Hydrogen in a hard sphere with a transverse electric field and a magnetic field

In atomic units and without spin, H = ½(p + A)² − 1/r + 0.03x, with A = 0.1(−y, x, 0), in the continuum ball r < 6, with ψ = 0 at its wall. Enclose E, the lowest level with odd parity in z. Levels are counted within that sector.

Bounds are rounded outwards (lower ones and floors down, upper ones up). Gaps come from the printed numbers.

Split off U = 0.03x + 0.005(x² + y²), which is at least −0.18 in the ball. The rest, including 0.1L_z, separates, and local energies bound its first levels:
level | orbital (m) | at least | with U = −0.18
1 | 2p (0) | −0.0556 | −0.2356
2 | 3d (−1) | 0.0803 | −0.0997
3 | 4f (−2) | 0.2215 | 0.0415
4 | 3d (1) | 0.2803 | 0.1003
5 | 5g (−3) | 0.3875 | 0.2075

Try f = r(6 − r)Y(1, 0), where Y(ℓ, m) are normalized spherical harmonics with Condon–Shortley signs.
  xY(1, 0) = r[−(√10/10)Y(2, 1) + (√10/10)Y(2, −1)], and ⟨r⟩ = 15/4.
  (x² + y²)Y(1, 0) = r²[(2/5)Y(1, 0) − (2√21/35)Y(3, 0)], and ⟨r²⟩ = 15.
With ⟨½p²⟩ = 7/24 and ⟨1/r⟩ = 7/24, E ≤ 7/24 − 7/24 + 0.03 ≤ 0.0300, and the variance is 0.05158. Temple's bound E ≥ ⟨H⟩ − variance/(ρ − ⟨H⟩) needs a floor ρ under level 2 but above ⟨H⟩, and −0.0997 is too low.

To raise it, replace U by sU − 0.18(1 − s), so that every level rises with s. A floor ρ for one level then stays valid at larger s. There, each negative root of (H − ρ)v = μ(H − ρ)²v in a basis gives a floor ρ + 1/μ for one of the levels below (Lehmann). With 455 polynomials, and each s chosen beforehand from their Ritz values:
s | floor used | new floors, from level 1 | seconds, given the matrices
0.45 | 0.2075 for level 5 | −0.1471, −0.0022, 0.1465, 0.1978 | 0.4
0.6 | 0.1978 for level 4 | −0.1184, 0.0295, 0.1810 | 0.07
1 | 0.1810 for level 3 | −0.0434, 0.1123 | 0.07
With ρ = 0.1123 as the floor for level 2, the single function f gives about 0.03000 − 0.05158/0.0823, so E ≥ −0.60. Three orthogonal functions, each normalized, do better:
function | row of H | row of H² | coefficient
r(6 − r)Y(1, 0) | 0.0300, 0.1861, −0.0367 | 0.05248, 0.18919, −0.01977 | 15
r(6 − r)(r − 15/4)Y(1, 0) | 0.1861, 0.5618, −0.0171 | 0.18919, 0.83606, −0.03315 | −3
r²(6 − r)Y(2, 1) | −0.0367, −0.0171, 0.4024 | −0.01977, −0.03315, 0.29814 | 1
That mixture has ⟨H⟩ ≈ −5.5388/235 ≈ −0.0236, ⟨H²⟩ ≈ 2.20938/235 ≈ 0.00940 and variance 0.00884, so −0.089 ≤ E ≤ −0.023.

Lehmann's lower bound is Temple's for the best mixture. Here it and Ritz's upper bound use polynomials in r, x, y and z that vanish at the wall, and Δ ≈ 0.156 is the distance to level 2.
degree | functions | Lehmann from 0.1123 | Ritz | gap/Δ | seconds, given the matrices
2 | 1 | −0.60 | 0.04 | 4.1 | 0.003
3 | 4 | −0.084 | −0.034 | 0.32 | 0.003
4 | 10 | −0.0478 | −0.0429 | 0.031 | 0.003
5 | 20 | −0.04356 | −0.04338 | 0.0012 | 0.003
6 | 35 | −0.0434054 | −0.0433970 | 5.4e-5 | 0.003
8 | 84 | −0.043397690 | −0.043397658 | 2.1e-7 | 0.006
The first floor, −0.0997, is below E itself.

The best function has ⟨x⟩ ≈ −0.539 (f has 0) and ⟨x² + y²⟩ ≈ 4.18 (f has 6.00), and its largest weights are 0.9577 on Y(1, 0), 0.0346 on Y(2, −1), 0.0066 on Y(2, 1), 6.2e-4 on Y(3, −2) and 3.6e-4 on Y(3, 0) (uncertified).

Scaling the applied fields:
factor | steps in s | level 2's floor before | after | lower | upper
0.1 | 0 | 0.1523 | 0.1523 | −0.055426 | −0.055425
0.3 | 1 | 0.0963 | 0.1477 | −0.054390 | −0.054389
0.7 | 1 | −0.0157 | 0.1125 | −0.049388 | −0.049387
1 | 3 | −0.0997 | 0.1123 | −0.043398 | −0.043397
1.3 | 3 | −0.1837 | 0.1026 | −0.035903 | −0.035902